BeB⁸⁺ at a bond length of 0.4: a short moment bootstrap, with its complete proof

An electron moves around two fixed nuclei on the z axis: A, of charge 5, at z = −0.2, and B, of charge 4, at z = 0.2. The boron nucleus is A, not B. The electron's distances are a from A and b from B. E is the ground-state energy. In atomic units, without the constant Coulomb energy between A and B,
  H = −∇²/2 + V, with V = −5/a − 4/b.
A large variational calculation gives a computed E, which guides the searches but is not used in the proofs. The task is to bound E from both sides without a basis set, by a proof that can be checked by hand.

Use the prolate spheroidal coordinates λ = 5(a + b)/2 and μ = 5(a − b)/2, and let p = λ² − μ², so that λ ≥ 1, −1 ≤ μ ≤ 1 and V = 5μ/p − 45λ/p. The lowest state is unique and has no nodes, so it is a function of λ and μ. With Δ = ∇²,
  |∇λ|² = 25(λ² − 1)/p, |∇μ|² = 25(1 − μ²)/p, ∇λ·∇μ = 0, Δλ = 50λ/p, Δμ = −50μ/p.

Let ψ be the lowest state, ⟨X⟩ the mean of X with weight |ψ|², and g = ∇ ln ψ. For any function f, ⟨f(H − E)⟩ = 0, which after integrating by parts reads
  ⟨f|g|²/2 + f(V − E) − Δf/4⟩ = 0.
For any vector field Y, integrating by parts gives
  ⟨Y·g + div Y/2⟩ = 0,
where div(h∇v) = ∇h·∇v + hΔv. Here Y and ∇f must stay bounded near the charges, have no jumps, and grow at most like a power, so that no boundary term is left. The bootstrap keeps a few of these identities, forgets that they come from a wave function, and allows any probability distribution of the configuration and of g that satisfies them. The bound is the lowest energy of any allowed distribution. An identity that this distribution already satisfies can't improve it alone. One that it violates may not either, if other distributions tie with it. To prove a bound, add the identities with multipliers, so that f and Y become sums. Completing the square in g gives
  ⟨f(V − E) − Δf/4 + div Y/2 − |Y|²/(2f)⟩ ≤ 0, provided that f ≥ 0.
So if the function in these brackets is nowhere negative with E₀ in place of E, then (E − E₀)⟨f⟩ ≥ 0, and E ≥ E₀. “Proved” means that this was verified rigorously for all configurations by Bernstein subdivision. Proved bounds are rounded outwards, the window comes from the printed bounds, and its percentage is rounded up. Limits are for ε → 0⁺, and a vanishing probability can still add to a mean that is large there. The distributions are rounded, so they meet even the kept identities only to within about 3% of their terms.

Each round scans a list of 11 simple identities for single additions, taking each f with its matching Y. It also looks for groups, by adding all the identities up to some degree and, if they gain, dropping the least useful in turn. It sets aside additions that gain too little, are numerically doubtful, or would bring more than 6 new identities or 11 in all. Of the rest it keeps the one with the largest estimate of ln(old gap/new gap)/(n + 1), even if another has a better bound. Here n is the number of identities added, and the gap is to the computed E. Any other additions shown are picked afterwards, and only if their bounds are worse and don't nearly tie. The tests on the distributions also come afterwards, and play no part in the choice.

Start with (1) and (2):
  (1) f = 1: ⟨|g|²⟩/2 + 5⟨μ/p⟩ − 45⟨λ/p⟩ − E = 0.
  (2) Y = ∇λ: ⟨∇λ·g⟩ + 25⟨λ/p⟩ = 0.
With f = 1 and Y = 2∇λ, E ≥ −50 is proved.
The allowed distribution with the lowest energy is about this one (computed), which no wave function has:
  probability 1 at λ = 1/ε + 1, μ = 0 (far away, in the midplane), with g = −2∇λ
  probability 4ε at λ = 1, μ = ε − 1 (at A), with g = −2∇λ

Round 1. Some of the candidate identities, tested on this distribution with E = −50:
  (3) f = μ²: ⟨μ²|g|²⟩/2 − 25⟨1/p⟩/2 + 75⟨μ²/p⟩/2 − 45⟨λμ²/p⟩ + 5⟨μ³/p⟩ − E⟨μ²⟩ = 0.
    Here the left side is 0 − 25.0 + 75.0 − 90.0 − 10.0 + 0 ≈ −50.0.
  (4) Y = μ²∇λ: ⟨μ²∇λ·g⟩ + 25⟨λμ²/p⟩ = 0.
    Here the left side is 0 + 50.0 ≈ 50.0.
  (5) f = μ: ⟨μ|g|²⟩/2 + 25⟨μ/p⟩/2 − 45⟨λμ/p⟩ + 5⟨μ²/p⟩ − E⟨μ⟩ = 0.
    Here the left side is 0 − 25.0 + 90.0 + 10.0 + 0 ≈ 75.0.
  (6) Y = μ∇λ: ⟨μ∇λ·g⟩ + 25⟨λμ/p⟩ = 0.
    Here the left side is 0 − 50.0 ≈ −50.0.
  (7) Y = λ∇μ: ⟨λ∇μ·g⟩ − 25⟨λμ/p⟩ = 0.
    Here the left side is 0 + 50.0 ≈ 50.0.
Adding identities to those kept so far would give (computed):
  (3) and (4): E ≥ −28.7
  (5) and (6): E ≥ −43.7
  (7): E ≥ −42.4
Keep (3) and (4). Leaving one of them out would give, for example (computed):
  (3) alone: no gain (meaning under about 1% of what is left to gain)
  (4) alone: no gain
With f = 1 + 1.5μ² and Y = (1.43 + 2.1μ²)∇λ, E ≥ −28.8 is proved.
The allowed distribution with the lowest energy is about this one (computed), which no wave function has:
  probability 0.62 at λ = 1.41, μ = −0.05 (0.27 from A), with g = −1.43∇λ
  probability 0.38 at λ = 1.41, μ = −1 (on the axis, 0.082 from A), with g = −1.41∇λ

Round 2. Some of the candidate identities, tested on this distribution with E = −28.8:
  (5) as above.
    Here the left side is −9.8 − 5.0 + 25.4 + 1.9 − 11.8 ≈ 0.7.
  (6) as above.
    Here the left side is 13.9 − 14.1 ≈ −0.2.
  (8) Y = μ²∇μ: ⟨μ²∇μ·g⟩ + 25⟨μ/p⟩ − 50⟨μ³/p⟩ = 0.
    Here the left side is 0 − 10.0 + 19.2 ≈ 9.2.
Adding identities to those kept so far would give (computed):
  (5) and (6): no gain
  (8): E ≥ −26.5
  (6): no gain
Keep (8). The optimum is near f = 1 + 0.962μ² and Y = (1.34 + 1.29μ²)∇λ + 0.392μ²∇μ.
One more round was tried, but did not end in a better proved bound. The best bound proved along the way, by Bernstein subdivision, is E ≥ −26.5, with f = 1 + 0.97μ² and Y = (1.34 + 1.3μ²)∇λ + 0.39μ²∇μ.

For a short proof, settle for E₀ = −27. Try larger and larger scales for the multipliers, rounding them to whole numbers one at a time and optimizing the rest again. The shortest proof found has f = 8 + 8μ² and Y = (11 + 11μ²)∇λ + 3μ²∇μ. Then
  Δf = 400(1 − 3μ²)/p
  div Y = 50(11λ + 3μ + 11λμ² − 6μ³)/p
  |Y|² = 25(11 + 11μ²)²(λ² − 1)/p + 225μ⁴(1 − μ²)/p
  U = f(V − E₀) − Δf/4 + div Y/2 = (216p(1 + μ²) − 5(20 + 17λ − 23μ − 60μ² + 17λμ² + 22μ³))/p
No term of f is negative, so it remains to show that 2fU ≥ |Y|². Multiply by D = λ² − μ², which is positive:
  2DU = −200 − 170λ + 230μ + 432λ² + 168μ² − 170λμ² − 220μ³ + 432λ²μ² − 432μ⁴
  D|Y|² = −3025 + 3025λ² − 6050μ² + 6050λ²μ² − 2800μ⁴ + 3025λ²μ⁴ − 225μ⁶
  N = D(2fU − |Y|²) = 1425 − 1360λ + 1840μ + 431λ² + 5794μ² − 2720λμ² + 80μ³ + 862λ²μ² + 688μ⁴ − 1360λμ⁴ − 1760μ⁵ + 431λ²μ⁴ − 3231μ⁶
N/(Df²) is lowest near λ = 1.7, μ = −1, so try simple squares, including some that are small there, along with factors that can't be negative in any configuration, and choose among them by linear programming:
  N = (136 + 279μ² + 132μ⁴)(5 − 3λ)²/3 + 300(1 + 3μ)²(1 − μ²) + (23 + 35μ⁴)(λ² − 1) + μ²(1 − μ²)(96 + 40λ + 2337μ²) + 4(1 + μ)³(3 + 7μ²) + 2(1 + 447μ²)(1 + μ)³(1 − μ) + 2/3 + 15μ² + 30λμ² + 25λ²μ²
In the final forms, every term is a product of squares and of factors that are nonnegative in the allowed ranges, so N ≥ 0 everywhere, and E ≥ −27.

For an upper bound, try ψ = P exp(−S), with S = αλ and P a polynomial. With the parameters optimized (computed), a constant polynomial gives −23.02.
For one more term in it, 10 candidates are tried. The best, and a few of those that do clearly worse, would give:
  λμ²: −23.36
  μ²: −23.40
  λ²μ²: −23.21
  λ: −23.02
  μ³: −23.13
Keep μ².
The other nine are tried for the next term, and are listed in the same way:
  λ²: −23.40
  μ⁴: −23.40
  μ: −23.69
  λμ: −23.60
  λμ²: −23.40
Keep μ.

Take S = 5λ/4 and P = 7 + 3μ² − 2μ. By the variational principle E ≤ ⟨WP² + |∇P|²/2⟩/⟨P²⟩, where ⟨X⟩ is now the mean of X with weight exp(−2S). Here
  W = V + ΔS/2 − |∇S|²/2 = 5(125 − 88λ + 32μ − 125λ²)/(32p)
  P² = 49 − 28μ + 46μ² − 12μ³ + 9μ⁴
  |∇P|²/2 = 50(1 − 6μ + 8μ² + 6μ³ − 9μ⁴)/p
The volume element is proportional to λ² − μ², with μ from −1 to 1 and λ from 1 to ∞. Every integrand is then a polynomial times exp(−kλ), and the integrals Aₙ of λⁿ exp(−kλ) obey Aₙ = A₀ + nAₙ₋₁/k.
With the exact means, ⟨P²⟩ ≈ 63.461 and ⟨WP² + |∇P|²/2⟩ ≈ −1502.8, which proves E ≤ −23.68.

Together, −27 ≤ E ≤ −23.68, a window of 3.32. The continuum starts at 0, so the state is bound, and the window is at most 15% of its binding energy.